Lowest level of an undecomino with free and hard walls

A · · ·
B C D ·
E F G H
I J · K

In the union of these 11 unit squares, a particle has the energy ∫|∇ψ|² + ∮αψ², so that ∂ψ/∂n + αψ = 0 on the boundary. Here α = ∞ (hard, ψ = 0) along the bottom of IJ, the top of CD and the right of D; and α = 0 (free, or Neumann) on every other wall. Bound the lowest eigenvalue λ, in the continuum. Which shared edges matter most to the lower bound?

Bounds are rounded outwards (lower ones down, upper ones up). Gaps and losses come from the printed bounds.

Along a straight run of squares, the energy per unit probability is at least the lowest level of an interval with the same length and end coefficients.

direction | runs | length | α at the ends | level ≥
along x | A, K | 1 | 0, 0 | 0
along x | BCD | 3 | 0, ∞ | 0.274
along x | EFGH | 4 | 0, 0 | 0
along x | IJ | 2 | 0, 0 | 0
along y | ABEI | 4 | 0, ∞ | 0.154
along y | CFJ | 3 | ∞, ∞ | 1.096
along y | DG | 2 | 0, ∞ | 0.616
along y | HK | 2 | 0, 0 | 0

No square's two runs are cheaper than H's, so slicing gives only λ ≥ 0.

From above, try a piecewise bilinear ψ with these corner values:

 1  1  ·  ·  ·
 1  0  0  0  ·
 1  1  2  0 10
 1  1  2 10 12
 0  0  0 15 15

Summed over A to K, ∫|∇ψ|² = (4 + 4 + 16 + 16 + 0 + 6 + 304 + 496 + 6 + 16 + 106)/6 = 487/3 and ∫ψ² = (22 + 22 + 28 + 16 + 36 + 84 + 568 + 2536 + 12 + 28 + 6136)/36 = 2372/9. So λ ≤ 1461/2372 ≤ 0.6160.

Hersch's method gives each shared edge its own number p, and adds p∫ψ² over that edge to the energy on one side and −p∫ψ² on the other, which changes nothing in total. Each square then separates into intervals with these Robin coefficients at their ends (α at walls), and λ is at least the lowest square's level. The table gives each interval's two coefficients and its ground state, with rounded constants and coordinates measured within the square, and adds up the exact levels, each rounded down.

square | x ends: ground state | y ends: ground state | level ≥
A | (0, 0): 1 | (0.3, 0): cos(0.522(1−y)) | 0.272
B | (0, 0.7): cos(0.751x) | (0.1, −0.3): cosh(0.496y + 0.20) | 0.563 − 0.247 = 0.316
C | (−0.7, −0.6): cosh(1.21(1−x) − 0.55) | (−0.3, ∞): sin(1.35(1−y)) | −1.458 + 1.829 = 0.371
D | (0.6, ∞): sin(1.88(1−x)) | (−1.9, ∞): sinh(1.80(1−y)) | 3.533 − 3.236 = 0.297
E | (0, −0.1): cosh(0.322x) | (0.7, −0.1): cos(0.663y − 0.81) | −0.104 + 0.439 = 0.335
F | (0.1, −0.7): cosh(0.909x + 0.11) | (1, 0.3): cos(1.04y − 0.76) | −0.827 + 1.089 = 0.262
G | (0.7, −0.8): cosh(0.826x + 1.2) | (0, 1.9): cos(1.06y) | −0.682 + 1.126 = 0.444
H | (0.8, 0): cos(0.791(1−x)) | (−0.3, 0): cosh(0.577(1−y)) | 0.625 − 0.333 = 0.292
I | (0, −0.3): cosh(0.577x) | (∞, −0.7): sin(0.921y) | −0.333 + 0.847 = 0.514
J | (0.3, 0): cos(0.522(1−x)) | (∞, −1): y | 0.272
K | (0, 0): 1 | (0, 0.3): cos(0.522y) | 0.272

Hence λ ≥ 0.262, set by F. Subdividing tightens this. Each row below uses the optimal p on its grid for the lower bound, and Rayleigh–Ritz with piecewise biquadratic functions for the upper one. Graded parts grow as 1:3:5:… from both ends.

parts per side | numbers p | functions | lower | upper | gap/upper | time
1 | 13 | 51 | 0.298 | 0.476 | 37% | 8 ms
2 equal | 70 | 191 | 0.329 | 0.446 | 26% | 30 ms
4 graded | 316 | 735 | 0.367 | 0.421 | 13% | 50 ms
8 graded | 1336 | 2879 | 0.388 | 0.411 | 5.6% | 0.2 s
16 graded | 5488 | 11391 | 0.3978 | 0.4073 | 2.3% | 0.8 s

The undivided squares give 0.2982 with optimal p. Here one edge at a time is held at p = 0, a plain Neumann cut, and the others are re-optimized.

edge | size of its best p | λ ≥ | loss
A–B or H–K | 0.33 | 0 | 0.2982
G–H | 0.88 | 0 | 0.2982
D–G | 1.90 | 0.1781 | 0.1201
B–C | 0.71 | 0.2421 | 0.0561
F–G | 0.72 | 0.2641 | 0.0341
F–J | 1.00 | 0.2781 | 0.0201
E–I | 0.76 | 0.2885 | 0.0097
C–D | 0.59 | 0.2942 | 0.0040
C–F | 0.33 | 0.2950 | 0.0032
B–E | 0.12 | 0.2975 | 0.0007
E–F | 0.15 | 0.2978 | 0.0004
I–J | 0.34 | 0.2978 | 0.0004